²²Ne in the p1/2–s1/2–d5/2 shell model with pairing and quadrupole forces

²²Ne is modelled as four protons and six neutrons outside an inert ¹²C core, in the finite basis of the orbits 0p1/2, 1s1/2 and 0d5/2 at ε = 0, 3.1 and 3.9 MeV. They interact only through isovector pairing of time-reversed states, with G = 0.6 MeV (so that a J = 0 pair in one orbit gains (j + ½)G), and the force −0.4 MeV·(r₁r₂/b²)² P₂(cos θ₁₂) between distinct nucleons, for oscillator orbitals of length b. Bound the ground-state energy E, the lowest of 5,406 levels.

After allowing for any numerical error, bounds are rounded outwards (lower ones down, upper ones up). Gaps come from the printed numbers, and each set of other percentages is rounded to sum to 100%, counting any unlisted rest.

Diagonal elements of the interaction V, in MeV:
p1/2–p1/2, J = 0, 1: −0.60, 0
p1/2–s1/2, J = 0, 1: 0, 0 (T = 0) and 0, 0 (T = 1)
p1/2–d5/2, J = 2, 3: 0, 0 (T = 0) and 0, 0 (T = 1)
s1/2–s1/2, J = 0, 1: −0.60, 0
s1/2–d5/2, J = 2, 3: 0.16, −0.80 (T = 0) and −0.16, 0.80 (T = 1)
d5/2–d5/2, J = 0…5: −2.92, −0.74, −0.11, 0.46, 0.56, −0.40
Between J = 0 pairs in p1/2, s1/2, d5/2, V ≈ [−0.60, −0.60, −1.04; −0.60, −0.60, −2.42; −1.04, −2.42, −2.92].

Average over all determinants of protons (p1/2)² (s1/2)², neutrons (p1/2)² (s1/2)² (d5/2)². Pair counts times means of the unrounded V, isospin 0 then 1, are 3·0 + 3·(−0.600) for p1/2–p1/2, 3·0 + 3·(−0.600) for s1/2–s1/2, 2·(−0.400) + 6·0.400 for s1/2–d5/2 and 1·0.104 for d5/2–d5/2, with a mean of 0 for the other 24 pairs. With Σε = 20.2, this centroid gives E ≤ 18.31.

H is the sum over 45 pairs of V + (ε₁ + ε₂)/9, whose lowest eigenvalues, with their (J, T), are at least −4.050 (0⁺, 1), −0.703 (3⁺, 0), −0.578 (1⁺, 0) and −0.186 (0⁺, 1). So E ≥ 45·(−4.050) ≥ −182.25. By Yang's bound one pair state holds at most 10·12/(2·20) = 3 pairs, so filling the multiplets gives E ≥ 9·(−4.050) + 21·(−0.703) + 9·(−0.578) + 6·(−0.186) ≥ −57.54.

Minimizing ⟨H⟩ over two-body density matrices that obey necessary conditions gives a lower bound. Coupled to good angular momentum, the matrix has 30 entries, with ⟨T²⟩ ≥ 2. D, Q and G require ⟨O†O⟩ ≥ 0 for O = aa, a†a† and a†a, and T1 and T2 require ⟨O†O + OO†⟩ ≥ 0 for a†a†a† and a†a†a, in blocks labelled by the rank, parity and isospin of O. Where a row's optimum clearly violates a block not yet imposed, one is named. The last row gives up isospin averaging, to fix exactly Z = 4 valence protons.
conditions | blocks, largest size | E ≥ | gap | violated eigenvalue | time
D | 16, 3 | −182.23 | 1752% | G(1⁺, 0): −5.3 | 10 ms
DQ | 32, 3 | −178.85 | 1720% | G(0⁻, 0): −4.0 | 20 ms
DG | 36, 3 | 1.96 | 51% | Q(1⁺, 0): −0.045 | 30 ms
DQG | 52, 3 | 2.04 | 50% | T2(1/2⁺, 1/2): −0.17 | 40 ms
+T1 | 75, 8 | 3.81 | 34% | T2(3/2⁺, 1/2): −0.12 | 80 ms
+T2 | 102, 24 | 6.54 | 8.7% | – | 0.2 s
+sharp Z | 110, 48 | 7.15 | 3.0% | – | 0.9 s
From above, Hartree–Fock (70 ms) gives 12.68 and diagonalization in the better parity sector (2,718 states, 90 ms) gives 7.48. So 7.15 ≤ E ≤ 7.48 MeV, with the lower bound from the +sharp Z row, whose own certificate isn't printed. Gaps to that upper bound are shares of 10.83 MeV, the trial state's gain below the centroid.

In the trial state, the DQG certificate's squares make up its gap of 5.44 MeV (G 82%, D 18%, Q under 1%). Of its 20 G blocks, these matter most. Listed, from unrounded values, are the lowest eigenvalue at the DQ optimum, the MeV lost if the block is dropped, its squares' value in the trial state, and the main transitions in its leading square.
block | eigenvalue | loss | value | transitions
(1⁺, 0) | −4.00 | 6.2 | 0.16 | 98% d5/2→d5/2
(3⁺, 0) | −4.00 | 4.3 | 0.46 | 46% d5/2→s1/2, 33% s1/2→d5/2, 21% d5/2→d5/2
(1⁺, 1) | −1.00 | 0.88 | 1.13 | 65% d5/2→d5/2, 35% s1/2→s1/2
(3⁺, 1) | −1.00 | 0.53 | 1.95 | 43% d5/2→s1/2, 29% s1/2→d5/2, 28% d5/2→d5/2
(3⁻, 0) | −4.00 | 0.52 | 0.10 | 93% d5/2→p1/2, 7% p1/2→d5/2
(2⁺, 0) | −4.00 | 0.52 | 0.15 | 55% d5/2→s1/2, 45% s1/2→d5/2
(1⁻, 0) | −4.00 | 0.39 | 0.01 | 96% s1/2→p1/2, 4% p1/2→s1/2
(2⁻, 0) | −4.00 | 0.35 | 0.07 | 93% d5/2→p1/2, 7% p1/2→d5/2

The orbits' occupations (uncertified), and the number of pairs in the fullest J = 0 isotriplet, with I the total spin:
optimum | p1/2 | s1/2 | d5/2 | pairs | ⟨I²⟩
DQ | 2.00 | 2.00 | 6.00 | 45.00 | −444.0
DQG | 3.48 | 1.94 | 4.58 | 3.37 | 0.0
+T1 | 3.66 | 1.73 | 4.62 | 3.21 | 0.0
+T2 | 3.78 | 2.34 | 3.88 | 3.04 | 0.3
Hartree–Fock | 4.00 | 1.59 | 4.41 | 3.00 | 14.8
diagonalization | 3.91 | 1.89 | 4.21 | 3.10 | 0

Neighbouring nuclei, with the same H, have these two lower bounds and upper bound:
nucleus | DQG | +T2, proton number fixed exactly | E ≤
²⁰Ne | −2.25 | −0.15 | 0.13
²¹Ne | −0.80 | 2.93 | 5.99
²²Ne | 2.04 | 7.15 | 7.48
²³Ne | 6.32 | 12.40 | 15.64
²⁴Ne | 12.32 | 18.82 | 19.29
Removing a neutron from ²²Ne changes E by −4.55 to −1.16 MeV. E(²¹Ne) + E(²³Ne) − 2E(²²Ne) is between 0.37 and 7.33, so ²²Ne lies below its neighbours' mean.